A strict-correlation bound on the ground state of two electrons hopping on 10 sites of a face-centred cubic lattice

A finite lattice model has two spin-polarized electrons, at most one per site. With coordinates in units of 1/√2, the sites are A (0,4,0), B (2,3,1), C (1,4,1), D (1,1,2), E (2,2,2), F (1,3,2), G (3,3,2), H (1,0,3), J (2,1,3), K (1,2,3). The screened pair energy 100 exp(−r/5)/r is rounded to w = 82, 53, 41, 34, 29, 25, 22, 17, 16, 13 at squared distances r² = 1, 2, 3, 4, 5, 6, 7, 10, 11, 13. A trap 25r² around E gives the rounded site energies v = A 150, B 25, C 75, D 25, E 0, F 25, G 25, H 75, J 25, K 25. With n_i counting the particles on site i, the Hamiltonian is Ĥ = T + Σ v_i n_i + W, where W is the total repulsion and T hops with amplitude −t = −20 along the bonds AC, BC, BE, BF, BG, CF, DE, DH, DJ, DK, EF, EG, EJ, EK, FK, HJ, JK. E₀ is its lowest eigenvalue.

Bounds are rounded outwards (lower ones down, upper ones up). Gaps come from the printed numbers.

The pair energies are
   B  C  D  E  F  G  H  J  K
A 41 82 22 25 41 22 13 16 22
B    82 41 82 82 82 22 34 41
C       29 41 82 41 17 22 34
D          82 53 34 82 82 82
E             82 82 41 82 82
F                53 29 41 82
G                   22 41 41
H                      82 53
J                         82

Upper bounds. Without hopping, a best configuration (list of occupied sites) is BJ, with repulsion 34 and site energy 50, so E₀ ≤ 84. A trial vector from diagonalizing 45 states gives E₀ ≤ −19.26, with ⟨n⟩ = A 0.002, B 0.42, C 0.08, D 0.30, E 0.24, F 0.18, G 0.19, H 0.08, J 0.33, K 0.19 (rounding makes them total 2.01). Gaps are relative to the 103.26 that hopping gains.

Lower bounds. For any potential u, Ĥ = (T + Σ (v_i + u_i) n_i) + (W − Σ u_i n_i). The first part describes free fermions, and is at least the sum of its lowest filled levels, which are rounded down here. The second is classical, and is at least its minimum over the 45 configurations.
1. Take u = 0. The filled levels sum to −60.50 − 11.37 = −71.87. The classical minimum is 13, at AH. So E₀ ≥ −58.87 (gap 38%).
2. Take u = −v, which leaves bare hopping. The filled levels sum to −79.42 − 45.04 = −124.46. The classical minimum is 34 + 50 = 84, at BJ (tied with DG). So E₀ ≥ −40.46 (gap 21%).
3. Take the mean field of the trial occupations, Σ_{j≠i} w_ij ⟨n_j⟩, rounded and shifted: u = (0, 32, 33, 46, 81, 60, 42, 34, 40, 60). The filled levels sum to −3.36 + 29.46 = 26.10. The classical minimum is 41 − 115 = −74, at EH. So E₀ ≥ −47.90 (gap 28%).
4. Maximize over u, which is Kohn–Sham theory with the strictly correlated functional, and round: u = (0, 45, 16, 57, 86, 52, 38, 16, 50, 57). The filled levels sum to 0.16 + 33.76 = 33.92. The classical minimum is 25 − 86 = −61, at AE (tied with 9 others). So E₀ ≥ −27.08 (gap 7.6%).

Before u is rounded, mixtures of the free ground states and of the classical minima share one density, A 0.003, B 0.38, C 0.11, D 0.27, E 0.23, F 0.20, G 0.19, H 0.11, J 0.32, K 0.20 (uncertified; rounding makes them total 2.01). The determinant of the filled levels is itself a trial state, with energy at most −18.0. The gap of 7.82 has two sources: the trial vector lies 1.04 above step 4's sum of levels and 6.78 above its classical minimum. Eight of the vector's likeliest configurations are
configuration | repulsion W | Σu | W − Σu above its minimum | probability
BJ | 34 | 95 | 0 | 0.134
BD | 41 | 102 | 0 | 0.116
BK | 41 | 102 | 0 | 0.085
FJ | 41 | 102 | 0 | 0.067
DG | 34 | 95 | 0 | 0.058
GJ | 41 | 88 | 14 | 0.054
BE | 82 | 131 | 12 | 0.054
DF | 53 | 109 | 5 | 0.053

Changing the hopping, with u optimized anew and each gap relative to that hopping's gain:
t | E₀ ≥, with u = 0 | E₀ ≥, best u | E₀ ≤ | gap
2 | 33.1 | 77.29 | 80.01 | 68%
5 | 22.5 | 61.89 | 66.47 | 26%
15 | −30.0 | 3.22 | 10.43 | 9.8%
20 | −58.9 | −27.08 | −19.26 | 7.6%
50 | −239.6 | −211.05 | −202.24 | 3.1%
200 | −1167.6 | −1141.76 | −1132.50 | 0.76%